Frustration among seven commuting Pauli strings on three qubits

Each site has a spin ½ with Pauli matrices X, Y, Z, and a string is a product of these. Using the relations among its commuting terms, find the lowest eigenvalue E₀ of
  (a) H = −2Y₁Z₂ + 4Y₁Y₃ − 4Z₂Y₃ + 2X₁X₂Z₃ + 4Z₁X₂X₃ + 4X₁Y₂X₃ + 3Z₁Y₂Z₃
  (b) H = −2X₁X₂ + X₁Y₃ − X₂Y₃ − Y₁Y₂Z₃ − Z₁Y₂X₃ − Z₁Z₂Z₃ − Y₁Z₂X₃
  (c) H = −2X₁Z₂ + 2X₁X₃ − Z₂X₃ + Z₁X₂Z₃ − 2Z₁Y₂Y₃ − Y₁X₂Y₃ − Y₁Y₂Z₃

(a) Give each string the sign that H favours: g₁ = Y₁Z₂, g₂ = −Y₁Y₃, g₃ = Z₂Y₃, g₄ = −X₁X₂Z₃, g₅ = −Z₁X₂X₃, g₆ = −X₁Y₂X₃, g₇ = −Z₁Y₂Z₃. With the projectors uₖ = (1 − gₖ)/2,
  H = −23 + 4u₁ + 8u₂ + 8u₃ + 4u₄ + 8u₅ + 8u₆ + 6u₇.

Where a product is −1, at least one factor is −1. Among the frustrated products are
  g₁g₅g₆ = (X₁Y₂X₃)(−X₁Y₂X₃) = −1, so u₁ + u₅ + u₆ ≥ 1
  g₂g₄g₅ = (Z₁X₂X₃)(−Z₁X₂X₃) = −1, so u₂ + u₄ + u₅ ≥ 1
With weights 4 and 4 they add up to 4u₁ + 4u₂ + 4u₄ + 8u₅ + 4u₆ ≥ 8. No coefficient exceeds H's, so E₀ ≥ −23 + 8 = −15.

The strings g₁, g₂ and g₄ are independent, so some state has g₁ = g₄ = −1, g₂ = 1. In it
  g₃ = −g₁g₂ = 1
  g₅ = −g₂g₄ = 1
  g₆ = g₁g₂g₄ = 1
  g₇ = g₁g₄ = 1
It pays for g₁ and g₄, and has energy −23 + 4 + 4 = −15. The bounds meet, so E₀ = −15.

(b) Let g₁ = X₁X₂, g₂ = −X₁Y₃, g₃ = X₂Y₃, g₄ = Y₁Y₂Z₃, g₅ = Z₁Y₂X₃, g₆ = Z₁Z₂Z₃, g₇ = Y₁Z₂X₃. Then
  H = −8 + 4u₁ + 2u₂ + 2u₃ + 2u₄ + 2u₅ + 2u₆ + 2u₇.

Among the frustrated products are
  g₁g₂g₃ = (−X₂Y₃)(X₂Y₃) = −1, so u₁ + u₂ + u₃ ≥ 1
  g₁g₄g₆ = (−Z₁Z₂Z₃)(Z₁Z₂Z₃) = −1, so u₁ + u₄ + u₆ ≥ 1
With weights 2 and 2 they add up to 4u₁ + 2u₂ + 2u₃ + 2u₄ + 2u₆ ≥ 4, so E₀ ≥ −8 + 4 = −4.

The strings g₁, g₂ and g₄ are independent, so some state has g₁ = g₂ = g₄ = 1. In it
  g₃ = −g₁g₂ = −1
  g₅ = g₂g₄ = 1
  g₆ = −g₁g₄ = −1
  g₇ = g₁g₂g₄ = 1
It pays for g₃ and g₆, and has energy −8 + 2 + 2 = −4. The bounds meet, so E₀ = −4.

(c) Let g₁ = X₁Z₂, g₂ = −X₁X₃, g₃ = Z₂X₃, g₄ = −Z₁X₂Z₃, g₅ = Z₁Y₂Y₃, g₆ = Y₁X₂Y₃, g₇ = Y₁Y₂Z₃. Then
  H = −10 + 4u₁ + 4u₂ + 2u₃ + 2u₄ + 4u₅ + 2u₆ + 2u₇.

Among the frustrated products are
  g₁g₂g₃ = (−Z₂X₃)(Z₂X₃) = −1, so u₁ + u₂ + u₃ ≥ 1
  g₁g₄g₇ = (−Y₁Y₂Z₃)(Y₁Y₂Z₃) = −1, so u₁ + u₄ + u₇ ≥ 1
  g₁g₅g₆ = (−Y₁X₂Y₃)(Y₁X₂Y₃) = −1, so u₁ + u₅ + u₆ ≥ 1
  g₂g₅g₇ = (−Y₁Y₂Z₃)(Y₁Y₂Z₃) = −1, so u₂ + u₅ + u₇ ≥ 1
  g₃g₄g₅ = (−Z₁Y₂Y₃)(Z₁Y₂Y₃) = −1, so u₃ + u₄ + u₅ ≥ 1
With weights 1, 1, 2, 1 and 1 they add up to 4u₁ + 2u₂ + 2u₃ + 2u₄ + 4u₅ + 2u₆ + 2u₇ ≥ 6, so E₀ ≥ −10 + 6 = −4.

The strings g₁, g₂ and g₄ are independent, so some state has g₁ = g₂ = g₄ = 1. In it
  g₃ = −g₁g₂ = −1
  g₅ = g₁g₂g₄ = 1
  g₆ = −g₂g₄ = −1
  g₇ = −g₁g₄ = −1
It pays for g₃, g₆ and g₇, and has energy −10 + 2 + 2 + 2 = −4. The bounds meet, so E₀ = −4.